Density-matrix bounds for nitrogen dioxide (NO₂) as O1–N–O2 bends, (7e, 5o)

The model geometry is C2v, with these bond lengths in Å: each N–O 1.18. Angle: O1–N–O2 135°. From there the angle O1–N–O2 is set to θ = 90°, 105°, 120°, 135°, 150°, 165° and 180°. At each point H is the Coulomb Hamiltonian of 7 electrons in the 5 natural orbitals of a ²A₁ CASSCF/STO-3G solution, with 8 inner orbitals (4 a₁, 1 b₁, 3 b₂) kept full. The orbitals are instead those of ²B₁ at 165 and 180° and ²B₂ at 90°. This finite model is defined by its integrals in double precision, and its lower bounds say nothing about the continuum.

Orbitals at 135° (C2v labels; main atomic weights):
1 (a₁): in-plane π(N–O); O 2p 41%, N 2p 40%
2 (b₂): nonbonding; O 2p 94%
3 (a₂): nonbonding π; O 2p 100%
4 (a₁): in-plane π*(N–O); O 2p 59%, N 2p 32%
5 (b₁): π*(N–O); O 2p 56%, N 2p 44%

E(θ) is H's lowest doublet eigenvalue, in millihartree (mEh) from −201.254 hartree. The correlation energy will mean its depth below Φ, the high-spin determinant of these orbitals with most weight in that state. How do the lower bounds hold up along this path, and what do they prove about its shape?

Energy bounds are rounded outwards (lower ones down, upper ones up). The gaps and percentages that follow come from the printed numbers, and are rounded up where marked ≤.

⟨H⟩ is linear in the one- and two-electron density matrices (the moments), so its minimum under conditions that every state obeys is a lower bound, here certified in interval arithmetic. The minimizing moments are called the optimum. With annihilators a, occupations n = a†a and their total N, ⟨B†B⟩ ≥ 0 for any linear combination B of monomials aa (D), a†a† (Q) or a†a (G). For aaa (T1) or a†aa (T2), the three-electron terms cancel in ⟨B†B + BB†⟩ ≥ 0. With S_z = S = 1/2, the sum rules are ⟨X(N↑ − 4)⟩ = ⟨X(N↓ − 3)⟩ = ⟨XS₊⟩ = 0 for X = 1 or a†a.

Full CI gives the trial state Ψ, which is numerically exact, so the gaps below are the lower bounds' own slack.
θ | state | natural occupations | weight of Φ | correlation energy | E ≤
90° | ²B₂ | 1.99 1.93 1.90 1.07 0.10 | 0.91 | 83.6 | −1.564
105° | ²A₁ | 1.99 1.93 1.85 1.08 0.15 | 0.89 | 94.3 | −17.787
120° | ²A₁ | 1.99 1.95 1.87 1.05 0.14 | 0.91 | 89.0 | −74.072
135° | ²A₁ | 2.00 1.96 1.87 1.04 0.13 | 0.91 | 85.6 | −86.077
150° | ²A₁ | 2.00 1.97 1.87 1.04 0.13 | 0.92 | 82.6 | −73.387
165° | ²B₁ | 1.96 1.95 1.89 1.05 0.15 | 0.90 | 97.1 | −52.780
180° | ²B₁ | 1.97 1.95 1.89 1.05 0.14 | 0.91 | 94.3 | −53.670

Lower bounds, with each gap as a share of the correlation energy:
θ | DQ | DQG | DQG+T1 | DQG+T1+T2
90° | −127.5 (151%) | −7.31 (6.9%) | −2.906 (1.6%) | −1.565 (≤ 0.0012%)
105° | −154.6 (145%) | −23.12 (5.7%) | −19.99 (2.3%) | −17.788 (≤ 0.0011%)
120° | −203.0 (145%) | −77.99 (4.4%) | −75.684 (1.8%) | −74.073 (≤ 0.0012%)
135° | −207.3 (142%) | −89.12 (3.6%) | −87.609 (1.8%) | −86.078 (≤ 0.0012%)
150° | −186.5 (137%) | −75.83 (3.0%) | −75.168 (2.2%) | −73.388 (≤ 0.0013%)
165° | −149.3 (99.4%) | −56.70 (4.0%) | −55.86 (3.2%) | −52.781 (≤ 0.0011%)
180° | −148.3 (100%) | −56.96 (3.5%) | −55.511 (2.0%) | −53.671 (≤ 0.0011%)
mean seconds | 0.1 | 0.2 | 0.3 | 0.9

Next is the DQG optimum, uncertified. An eigenvalue is the least value of a condition's mean square over B with coefficients of norm 1 (– if above −10⁻⁵). At 165° another doublet is so close that the optimum may resemble a mixture of states.
θ | DQG gap | largest difference from Ψ's occupations | T1 eigenvalue | T2 eigenvalue | gap closed by T1
90° | 5.746 | 0.026 | −0.011 | −0.012 | 77%
105° | 5.333 | 0.020 | −0.014 | −0.018 | 59%
120° | 3.918 | 0.012 | −0.0091 | −0.012 | 59%
135° | 3.043 | 0.0090 | −0.0069 | −0.0092 | 50%
150° | 2.443 | 0.010 | −0.0048 | −0.0073 | 27%
165° | 3.92 | 0.10 | −0.0065 | −0.014 | 21%
180° | 3.29 | 0.021 | −0.010 | −0.013 | 44%

At 90°, where the DQG gap is largest in mEh, Ψ has the leading weights |22210⟩ 0.912, |21121⟩ 0.071, |22012⟩ 0.013 (digits are occupations of that point's natural orbitals, in order). The DQG optimum violates T2, for example on orbitals 3 [nonbonding π], 4 [nonbonding] and 5 [π*(N–O)]. Take B₁ = a†₃↑a₅↓a₄↓ and B₂ = a†₅↑a₄↓a₃↓ (braces are anticommutators).
rounded mean of | Ψ | DQG
{B₁†, B₁} = (1−n₃↑)n₄↓n₅↓ + n₃↑(1−n₄↓)(1−n₅↓) = n₃↑ − n₃↑n₄↓ − n₃↑n₅↓ + n₄↓n₅↓ | 0.912 | 0.901
{B₂†, B₂} = n₃↓n₄↓(1−n₅↑) + (1−n₃↓)(1−n₄↓)n₅↑ | 0.013 | 0.012
{B₁†, B₂} = [n₄↓ + (1−n₄↓)]a†₅↑a†₅↓a₃↓a₃↑ = a†₅↑a†₅↓a₃↓a₃↑ | −0.109 | −0.130
For B = B₁ + 6B₂, the last column gives ⟨B†B + BB†⟩ = 0.901 + 36×0.012 − 12×0.130 = −0.227, against 0.072 in Ψ. Alone, this 2×2 block gives E ≥ −6.16, closing 20% of the gap.

That optimum also violates T1, for example on orbitals 3 [nonbonding π], 4 [nonbonding] and 5 [π*(N–O)]. Take B₁ = a₅↓a₅↑a₄↓ and B₂ = a₄↓a₃↓a₃↑.
rounded mean of | Ψ | DQG
{B₁†, B₁} = n₄↓n₅↑n₅↓ + (1−n₄↓)(1−n₅↑)(1−n₅↓) = 1 − n₄↓ − n₅↑ − n₅↓ + n₄↓n₅↑ + n₄↓n₅↓ + n₅↑n₅↓ | 0.912 | 0.901
{B₂†, B₂} = n₃↑n₃↓n₄↓ + (1−n₃↑)(1−n₃↓)(1−n₄↓) | 0.013 | 0.012
{B₁†, B₂} = [n₄↓ + (1−n₄↓)]a†₅↑a†₅↓a₃↓a₃↑ = a†₅↑a†₅↓a₃↓a₃↑ | −0.109 | −0.130
For B = B₁ + 6B₂, the last column gives ⟨B†B + BB†⟩ = 0.901 + 36×0.012 − 12×0.130 = −0.227, against 0.072 in Ψ. Alone, this 2×2 block gives E ≥ −6.18, closing 20% of the gap.

At 135°, Ψ has the leading weights |22210⟩ 0.914, |22012⟩ 0.041, |21121⟩ 0.040. The DQG optimum violates T1, for example on orbitals 2 [nonbonding], 3 [nonbonding π], 4 [in-plane π*(N–O)] and 5 [π*(N–O)]. Take B₁ = a₃↓a₃↑a₂↓ and B₂ = a₅↓a₄↓a₃↑.
rounded mean of | Ψ | DQG
{B₁†, B₁} = n₂↓n₃↑n₃↓ + (1−n₂↓)(1−n₃↑)(1−n₃↓) = 1 − n₂↓ − n₃↑ − n₃↓ + n₂↓n₃↑ + n₂↓n₃↓ + n₃↑n₃↓ | 0.9153 | 0.9123
{B₂†, B₂} = n₃↑n₄↓n₅↓ + (1−n₃↑)(1−n₄↓)(1−n₅↓) | 0.0158 | 0.0173
{B₁†, B₂} = −[n₃↑ + (1−n₃↑)]a†₂↓a†₃↓a₅↓a₄↓ = −a†₂↓a†₃↓a₅↓a₄↓ | −0.1203 | −0.1321
For B = B₁ + 6B₂, the last column gives ⟨B†B + BB†⟩ = 0.9123 + 36×0.0173 − 12×0.1321 = −0.0501, against 0.0405 in Ψ. Alone, this 2×2 block gives E ≥ −89.05, closing 2.3% of the gap.

That optimum also violates T2, for example on orbitals 2 [nonbonding], 3 [nonbonding π], 4 [in-plane π*(N–O)] and 5 [π*(N–O)]. Take B₁ = a†₄↓a₃↓a₃↑ and B₂ = a†₂↓a₅↓a₃↑.
rounded mean of | Ψ | DQG
{B₁†, B₁} = n₃↑n₃↓(1−n₄↓) + (1−n₃↑)(1−n₃↓)n₄↓ = n₄↓ + n₃↑n₃↓ − n₃↑n₄↓ − n₃↓n₄↓ | 0.9191 | 0.9120
{B₂†, B₂} = (1−n₂↓)n₃↑n₅↓ + n₂↓(1−n₃↑)(1−n₅↓) | 0.0163 | 0.0171
{B₁†, B₂} = −[n₃↑ + (1−n₃↑)]a†₂↓a†₃↓a₅↓a₄↓ = −a†₂↓a†₃↓a₅↓a₄↓ | −0.1203 | −0.1321
In the last column the cross term's size exceeds the Cauchy–Schwarz limit √(0.9120×0.0171) = 0.1249. For B = B₁ + 6B₂, ⟨B†B + BB†⟩ = 0.9120 + 36×0.0171 − 12×0.1321 = −0.0576, against 0.0623 in Ψ. Alone, this 2×2 block gives E ≥ −89.09, closing 1.0% of the gap.

At 180°, Ψ has the leading weights |22210⟩ 0.907, |21121⟩ 0.043, |22012⟩ 0.029. The DQG optimum violates T2, for example on orbitals 1 [π(N–O)], 2, 3 [nonbonding π] and 4, 5 [π*(N–O)]. Take B₁ = a†₅↑a₂↓a₁↓, B₂ = a†₁↑a₅↓a₂↓ and B₃ = a†₃↑a₄↓a₁↓, with {B₂†, B₃} = 0.
rounded mean of | Ψ | DQG
{B₁†, B₁} = n₁↓n₂↓(1−n₅↑) + (1−n₁↓)(1−n₂↓)n₅↑ = n₅↑ + n₁↓n₂↓ − n₁↓n₅↑ − n₂↓n₅↑ | 0.911 | 0.896
{B₂†, B₂} = (1−n₁↑)n₂↓n₅↓ + n₁↑(1−n₂↓)(1−n₅↓) | 0.036 | 0.036
{B₃†, B₃} = n₁↓(1−n₃↑)n₄↓ + (1−n₁↓)n₃↑(1−n₄↓) | 0.036 | 0.031
{B₁†, B₂} = [n₂↓ + (1−n₂↓)]a†₁↑a†₁↓a₅↓a₅↑ = a†₁↑a†₁↓a₅↓a₅↑ | −0.102 | −0.099
{B₁†, B₃} = −[n₁↓ + (1−n₁↓)]a†₂↓a†₃↑a₅↑a₄↓ = −a†₂↓a†₃↑a₅↑a₄↓ | −0.149 | −0.159
For B = B₁ + 2B₂ + 4B₃, the last column gives ⟨B†B + BB†⟩ = 0.896 + 4×0.036 + 16×0.031 − 4×0.099 − 8×0.159 = −0.132, against 0.031 in Ψ. Alone, this 3×3 block, the better of two tried, gives E ≥ −56.30, closing 20% of the gap.

One point's lower bound and another's upper bound enclose E(180°) − E(135°), which the trial energies put at 32.407.
conditions | at least | at most | width over that
DQG | −56.96 − (−86.077) = 29.117 | −53.670 − (−89.12) = 35.45 | 20%
DQG+T1 | −55.511 − (−86.077) = 30.566 | −53.670 − (−87.609) = 33.939 | 10%
DQG+T1+T2 | −53.671 − (−86.077) = 32.406 | −53.670 − (−86.078) = 32.408 | 0.0062%
DQG proves that 135° is the lowest of these points in this orbital space, whereas DQ cannot rule out 90°, 105°, 120°, 150°, 165° or 180°.